Two electrons in a cavity of radius 1, lowest ¹Pᵉ state: a two-sided bound from Temple's inequality, and the terms that raise the lower bound

Electrons 1 and 2 move around a fixed centre. Their distances from it are a and b, and from each other u, and ∇ acts on the coordinates of both. A hard wall confines them to a ≤ 1 and b ≤ 1. E is the lowest level with orbital angular momentum 1 and even parity whose spatial wave function is symmetric in 1 and 2. In atomic units
  H = −∇²/2 + V, with V = 1/u.
The task is to bound E from both sides, without a basis set. Proved bounds are rounded outwards at each step, starting from unrounded values. The window and the final percentages come from the printed energies, and a number after “at most” is rounded up.

Use Hylleraas's coordinates s = a + b, t = a − b and u. Let p = ab, and let c = (a² + b² − u²)/(2ab) be the cosine of the angle at the centre. So V = 1/u, and the configurations are |t| ≤ u ≤ s, with a ≤ 1 and b ≤ 1. The Cartesian coordinates x₁, y₁, x₂, y₂ are measured from the centre. The lowest state with angular momentum 0 about the z axis is unique and has no nodes beyond those that its symmetry forces, so it is χ times a function of s, t and u that is even in t, where χ = (x₁y₂ − y₁x₂)st. As ∇²χ = 0, ∇²(χf) = χΔf, where Δf = ∇²f + 2∇χ·∇f/χ. Then
  |∇s|² = 2, |∇t|² = 2, |∇u|² = 2, ∇s·∇t = 0, ∇s·∇u = s(1 − c)/u, ∇t·∇u = t(1 + c)/u, Δs = 4/s + 4s/p, Δt = 4/t − 4t/p, Δu = 12/u.

Let E₁ be the next level among states of this form, or the start of their continuum if there is none. On these states (H − E)(H − E₁) ≥ 0, as no level lies between. For a trial state with mean ⟨H⟩ < E₁ and variance σ² = ⟨H²⟩ − ⟨H⟩², that gives
  ⟨H⟩ − σ²/(E₁ − ⟨H⟩) ≤ E ≤ ⟨H⟩ (Temple's inequality).
E₁ may be replaced by a proved lower bound that is still above ⟨H⟩, but not by a variational estimate, which is too high. So first bound E₁ from below.

Leaving out the nonnegative term 1/u can only lower each level. What is left is K = −∇²/2. The particles move independently in the cavity, where an orbital has energy j²/2, where j is a zero of a spherical Bessel function. The two lowest states of this symmetry are 1p2p (j² > 20.19 and 59.67) and 1d2d (j² > 33.21 and 82.71). This proves E₁ ≥ 57.96.

So use E₁ ≥ 57.96. Now take ψ = χwP exp(−S), where w = 1 − s + 0.25s² − 0.25t² vanishes on the wall. For any function g,
  H(χg exp(−S)) = χ(Wg + ∇S·∇g − Δg/2) exp(−S), with W = V + ΔS/2 − |∇S|²/2.
The variance is the mean square of Hψ/ψ − ⟨H⟩, the deviation of the local energy. Each round shows how much of it lies in a few regions, but chooses its term by scanning a fixed list of 27 terms for P and 5 for S. A constant in a denominator is tried at two values, and the better is used. Terms are ranked by the lower bound that they give. The best term, one of the next four, the one with the lowest ⟨H⟩ and a few drawn at random are shortlisted and optimized more thoroughly, and the best of them is kept. A large variational calculation, which is no part of the proof, is done first to set the regions and the constants, to measure gains and to judge when to stop.
The tables below are only computed. Those of the shortlists use unrounded values, and leave out near-ties with the best. For each state that is kept, P is optimized again after S is rounded, and ⟨H⟩ and σ² are enclosed by quadrature with rigorous error bounds.

Start with S = 0 and P = 1.
Then ⟨H⟩ ≈ 48.192 and σ² ≤ 1090. Temple's correction is at most 1090/9.76 ≤ 112, which proves −64 ≤ E ≤ 48.20.

Round 1. Of six regions, which may overlap, those with the most variance are:
  region | probability | share of σ² | mean deviation there
  max(a, b) > 0.88 | 23% | 87% | 36
  c < −0.7 | 6% | 6% | within ±0.5
  c > 0.6 | 10% | 10% | 1
With all the parameters optimized again for each shortlisted term:
  term | its coefficient | ⟨H⟩ | σ² | lower bound
  u in S | 2.2 | 46.422 | 316 | 19.0
  s in S | 2.3 | 42.808 | 153 | 32.71
  t²/u in P | −0.98 | 48.510 | 877 | −44.3
  s² + t² in S | 1.0 | 41.582 | 17.1 | 40.54
Keep s² + t² in S. Rounded, S = 1.03(s² + t²) and P = 1.
Then ⟨H⟩ ≈ 41.587 and σ² ≤ 17.2. Temple's correction is at most 17.2/16.3 ≤ 1.06, which proves 40.52 ≤ E ≤ 41.59.

Round 2. Of six regions, which may overlap, those with the most variance are:
  region | probability | share of σ² | mean deviation there
  u < 0.55 | 11% | 22% | 3.5
  min(a, b) < 0.23 | 10% | 42% | 7.0
  s < 0.88 | 12% | 48% | 7.1
With all the parameters optimized again for each shortlisted term:
  term | its coefficient | ⟨H⟩ | σ² | lower bound
  s in S | −1.1 | 41.3253 | 6.52 | 40.933
  u³ in P | 2.4 | 42.7784 | 32.1 | 40.661
  u in S | −1.0 | 41.8252 | 18.9 | 40.652
  su in P | 2.6 | 41.5630 | 9.68 | 40.972
  s in P | 12 | 41.2869 | 4.49 | 41.018
  s² in P | 1.7 | 41.2865 | 4.71 | 41.004
  s³ in P | 1.3 | 41.3393 | 7.34 | 40.898
Keep s in P, although s² in P gives a lower ⟨H⟩. Rounded, S = 1.26(s² + t²) and P = 1 + 10s.
Then ⟨H⟩ ≈ 41.2930 and σ² ≤ 4.60. Temple's correction is at most 4.60/16.6 ≤ 0.278, which proves 41.014 ≤ E ≤ 41.293.

Round 3. Of six regions, which may overlap, those with the most variance are:
  region | probability | share of σ² | mean deviation there
  u < 0.55 | 10% | 12% | 1.7
  max(a, b) > 0.88 | 7% | 55% | −1.6
  c > 0.6 | 10% | 13% | 0.7
With all the parameters optimized again for each shortlisted term:
  term | its coefficient | ⟨H⟩ | σ² | lower bound
  t²/(2 + s) in P | −12 | 41.2808 | 3.97 | 41.043
  1/(1 + 0.5s + 0.5t) + 1/(1 + 0.5s − 0.5t) in P | −0.45 | 41.2549 | 1.17 | 41.185
  t²/s in P | −0.31 | 41.2863 | 3.63 | 41.068
  u³ in P | no gain (meaning under about 1% of what is left to gain)
  s³ in P | −4.4 | 41.2965 | 2.87 | 41.124
  u in P | 16 | 41.2798 | 4.11 | 41.034
  s² in P | 4.5 | 41.3236 | 4.23 | 41.070
Keep 1/(1 + 0.5s + 0.5t) + 1/(1 + 0.5s − 0.5t) in P. Rounded, S = 0.46(s² + t²) and P = 1 − 0.279s − 0.448(1/(1 + 0.5s + 0.5t) + 1/(1 + 0.5s − 0.5t)).
Then ⟨H⟩ ≈ 41.25583 and σ² ≤ 1.19. Temple's correction is at most 1.19/16.7 ≤ 0.0713, which proves 41.1845 ≤ E ≤ 41.2559.

Round 4. Of six regions, which may overlap, those with the most variance are:
  region | probability | share of σ² | mean deviation there
  u < 0.55 | 9% | 29% | 1.3
  min(a, b) < 0.23 | 8% | 37% | 1.0
  s < 0.88 | 9% | 44% | 1.9
With all the parameters optimized again for each shortlisted term:
  term | its coefficient | ⟨H⟩ | σ² | lower bound
  s in S | −1.2 | 41.23856 | 0.221 | 41.2254
  t² in P | no gain
  1/(0.3 + 0.5s + 0.5t) + 1/(0.3 + 0.5s − 0.5t) in P | 0.017 | 41.24527 | 0.771 | 41.1992
  s² in P | −0.033 | 41.25615 | 1.05 | 41.1936
  s³ in P | −0.012 | 41.25760 | 1.09 | 41.1926
  t⁴ in P | 0.0097 | 41.25472 | 1.06 | 41.1910
Keep s in S. Rounded, S = 0.9(s² + t²) − 1.23s and P = 1 − 0.338s − 0.326(1/(1 + 0.5s + 0.5t) + 1/(1 + 0.5s − 0.5t)).
Then ⟨H⟩ ≈ 41.23863 and σ² ≤ 0.223. Temple's correction is at most 0.223/16.7 ≤ 0.0134, which proves 41.2252 ≤ E ≤ 41.2387.

Round 5. Of six regions, which may overlap, those with the most variance are:
  region | probability | share of σ² | mean deviation there
  u < 0.55 | 9% | 44% | 0.9
  s < 0.88 | 8% | 21% | 0.28
  c > 0.6 | 10% | 39% | 0.71
With all the parameters optimized again for each shortlisted term:
  term | its coefficient | ⟨H⟩ | σ² | lower bound
  s² in P | 0.080 | 41.236739 | 0.129 | 41.22900
  u in S | −0.15 | 41.234925 | 0.114 | 41.22813
  1/(0.3 + 0.5s + 0.5t) + 1/(0.3 + 0.5s − 0.5t) in P | 0.016 | 41.237035 | 0.146 | 41.22830
  u/(0.5 + u) in P | 0.025 | 41.235118 | 0.143 | 41.22656
Keep s² in P, although u in S gives a lower ⟨H⟩. Rounded, S = 0.86(s² + t²) − 1.6s and P = 1 − 0.517s − 0.2844(1/(1 + 0.5s + 0.5t) + 1/(1 + 0.5s − 0.5t)) + 0.0798s².
Then ⟨H⟩ ≈ 41.236733 and σ² ≤ 0.130. Temple's correction is at most 0.130/16.7 ≤ 0.00779, which proves 41.22894 ≤ E ≤ 41.23674.

Round 6. Of six regions, which may overlap, those with the most variance are:
  region | probability | share of σ² | mean deviation there
  u < 0.55 | 9% | 53% | 0.74
  s < 0.88 | 8% | 13% | 0.06
  c > 0.6 | 10% | 56% | 0.70
With all the parameters optimized again for each shortlisted term:
  term | its coefficient | ⟨H⟩ | σ² | lower bound
  t²/(0.5 + u) in P | no gain
  u³/s in P | −0.00024 | 41.237042 | 0.134 | 41.22903
  u/(0.5 + u) in P | 0.014 | 41.234098 | 0.0733 | 41.22971
  u in S | −0.13 | 41.232517 | 0.0276 | 41.23086
Keep u in S. Rounded, S = 0.89(s² + t²) − 1.5s − 0.13u and P = 1 − 0.4853s − 0.2984(1/(1 + 0.5s + 0.5t) + 1/(1 + 0.5s − 0.5t)) + 0.0674s².
Then ⟨H⟩ ≈ 41.232503 and σ² ≤ 0.0275. Temple's correction is at most 0.0275/16.7 ≤ 0.00165, which proves 41.23085 ≤ E ≤ 41.23251.
Only six rounds were planned, so stop here.

The window is 0.0017 wide. The large variational calculation gives E ≈ 41.23169 and E₁ ≤ 59.6 (computed). So 51% of the window lies below E, and a better bound on E₁ could cut Temple's correction by at most 9%.